Partition function of an Ising ferromagnet on a random cubic graph

Spins σ = ±1 on sites a to l have H = −ΣJσσ′ over 18 bonds.
J = 1: ad, ak, bh, bi, ce, cg, cl, fg, fj, fl, jk
J = 2: aj, dh, ek, gl, hi
J = 3: bd, ei
Bound ln Z at kT = 3.

Bounds are rounded outwards (lower ones down, upper ones up), and the gaps between them come from the printed numbers.

As a trial state, keep only the tree aj, ak, bd, cl, dh, ei, ek, fj, fl, gl, hi. Correlations multiply along it, with t₁ = tanh(1/3) = 0.3215, t₂ = tanh(2/3) = 0.5828 and t₃ = tanh(1) = 0.7616, so the other bonds' J⟨σσ⟩ are: ad via keih, t₁t₂³t₃; bh via d, t₂t₃; bi via dh, t₂²t₃; ce via lfjak, t₁⁴t₂²; cg via l, t₁t₂; fg via l, t₁t₂; jk via a, t₁t₂. Gibbs–Bogoliubov adds (3t₁t₂ + t₂t₃ + t₂²t₃ + t₁t₂³t₃ + t₁⁴t₂²)/T to 12 ln 2 + 5 ln cosh(2/3) + 4 ln cosh(1/3) + 2 ln cosh(1), so ln Z ≥ 10.879. Retuning the tree's correlations gives 11.109, with ak moving most, to 0.60.

If a random tree contains each bond with probability ρ, then H is the mean of tree models with couplings J/ρ, and convexity bounds ln Z from above. With the two trees
ad, aj, ak, bd, bh, bi, ce, cl, ei, fg, gl
aj, bd, cg, dh, ei, ek, fj, fl, gl, hi, jk
equally likely, ln Z ≤ 12 ln 2 + (15/2) ln cosh(2/3) + 2 ln cosh(1) + (3/2) ln cosh(4/3) ≤ 11.803. Weighting all spanning trees by Π|J| makes ρ = |J| times the effective resistance: it runs from about 0.35 on bh to about 0.88 on ei. The unrounded values give 11.846.

Any n sites can hold Σρ ≤ n − 1, and within that limit the best ρ evens out |J|/ρ. Taking the densest part each time, and then contracting it, gives the bonds among b, d, e, h, i, with Σ|J| = 12 for four tree bonds; then ad, aj, ak, ek, jk, with Σ|J| = 7 for three tree bonds; then the rest, with Σ|J| = 8 for four tree bonds. So ln Z ≤ 12 ln 2 + 4 ln cosh(1) + 3 ln cosh(7/9) + 4 ln cosh(2/3) ≤ 11.712, whatever the signs.

Splitting Z by the relative signs of some spins merges them into one, which feels the sum of their fields. Each line bounds one branch's ln Z with its own best ρ, after any constant ΣJσσ′/T among the merged spins.
b = h: field 5d + 3i; 1/3 + 11 ln 2 + ln cosh(5/3) + 2 ln cosh(1) + 3 ln cosh(7/9) + 4 ln cosh(2/3) ≤ 11.4925
b = −h: field d − i; −1/3 + 11 ln 2 + ln cosh(1) + 7 ln cosh(2/3) + 2 ln cosh(1/2) ≤ 9.4177
b = h = d: field a + 3i; 2 + 10 ln 2 + 2 ln cosh(1) + 3 ln cosh(7/9) + 4 ln cosh(2/3) ≤ 11.458
b = h = −d: field −a + 3i; −4/3 + 10 ln 2 + 2 ln cosh(1) + 3 ln cosh(7/9) + 4 ln cosh(2/3) ≤ 8.125
b = −h = d: field a − i; 10 ln 2 + ln cosh(1) + 8 ln cosh(2/3) ≤ 9.026
b = −h = −d: field −a − i; −2/3 + 10 ln 2 + ln cosh(1) + 8 ln cosh(2/3) ≤ 8.359
b = h = d = e: field a + c + 6i + 2k; 2 + 9 ln 2 + ln cosh(2) + 3 ln cosh(7/9) + 4 ln cosh(2/3) ≤ 11.222
b = h = d = −e: field a − c − 2k; 2 + 9 ln 2 + 3 ln cosh(7/9) + 4 ln cosh(2/3) ≤ 9.897
b = h = −d = e: field −a + c + 6i + 2k; −4/3 + 9 ln 2 + ln cosh(2) + 3 ln cosh(7/9) + 4 ln cosh(2/3) ≤ 7.889
b = h = −d = −e: field −a − c − 2k; −4/3 + 9 ln 2 + 3 ln cosh(7/9) + 4 ln cosh(2/3) ≤ 6.564
b = −h = d = e: field a + c + 2i + 2k; 9 ln 2 + 3 ln cosh(7/9) + 5 ln cosh(2/3) ≤ 8.105
b = −h = d = −e: field a − c − 4i − 2k; 9 ln 2 + ln cosh(4/3) + 3 ln cosh(7/9) + 4 ln cosh(2/3) ≤ 8.605
b = −h = −d = e: field −a + c + 2i + 2k; −2/3 + 9 ln 2 + 3 ln cosh(7/9) + 5 ln cosh(2/3) ≤ 7.438
b = −h = −d = −e: field −a − c − 4i − 2k; −2/3 + 9 ln 2 + ln cosh(4/3) + 3 ln cosh(7/9) + 4 ln cosh(2/3) ≤ 7.938
The table sums Z over these branches and those of further splits, giving each its own retuned tree for the lower bound. The spins are picked greedily for the upper bound, in an untimed search. Gaps are relative to ln Z − 12 ln 2, which by enumeration is 2.990.
spins merged | ln Z ≥ | ln Z ≤ | gap | time
bh | 11.144 | 11.611 | 16% | 0.1 s
bhd | 11.147 | 11.614 | 16% | 0.2 s
bhde | 11.170 | 11.620 | 15% | 0.3 s
bhdek | 11.200 | 11.501 | 10% | 0.5 s
bhdeka | 11.216 | 11.465 | 8.3% | 1 s
bhdekai | 11.216 | 11.465 | 8.3% | 2 s
bhdekaij | 11.220 | 11.470 | 8.4% | 3 s

Of five rings of 3 bonds, none is frustrated; of two rings of 4 bonds, none is frustrated. Enumeration gives the levels −27 (×2), −23 (×2), −21 (×8), −19 (×26), … and ln Z = 11.308. Bethe's choice ρ = 1 gives 10.823, which the bounds already show to be too low. At other temperatures, without branching, ln Z is bounded as follows.
T | tree ≥ | exact | reweighted ≤
12 | 8.47 | 8.50 | 8.56
6 | 8.96 | 9.05 | 9.24
3/2 | 18.84 | 18.91 | 19.17
3/4 | 36.69 | 36.70 | 36.72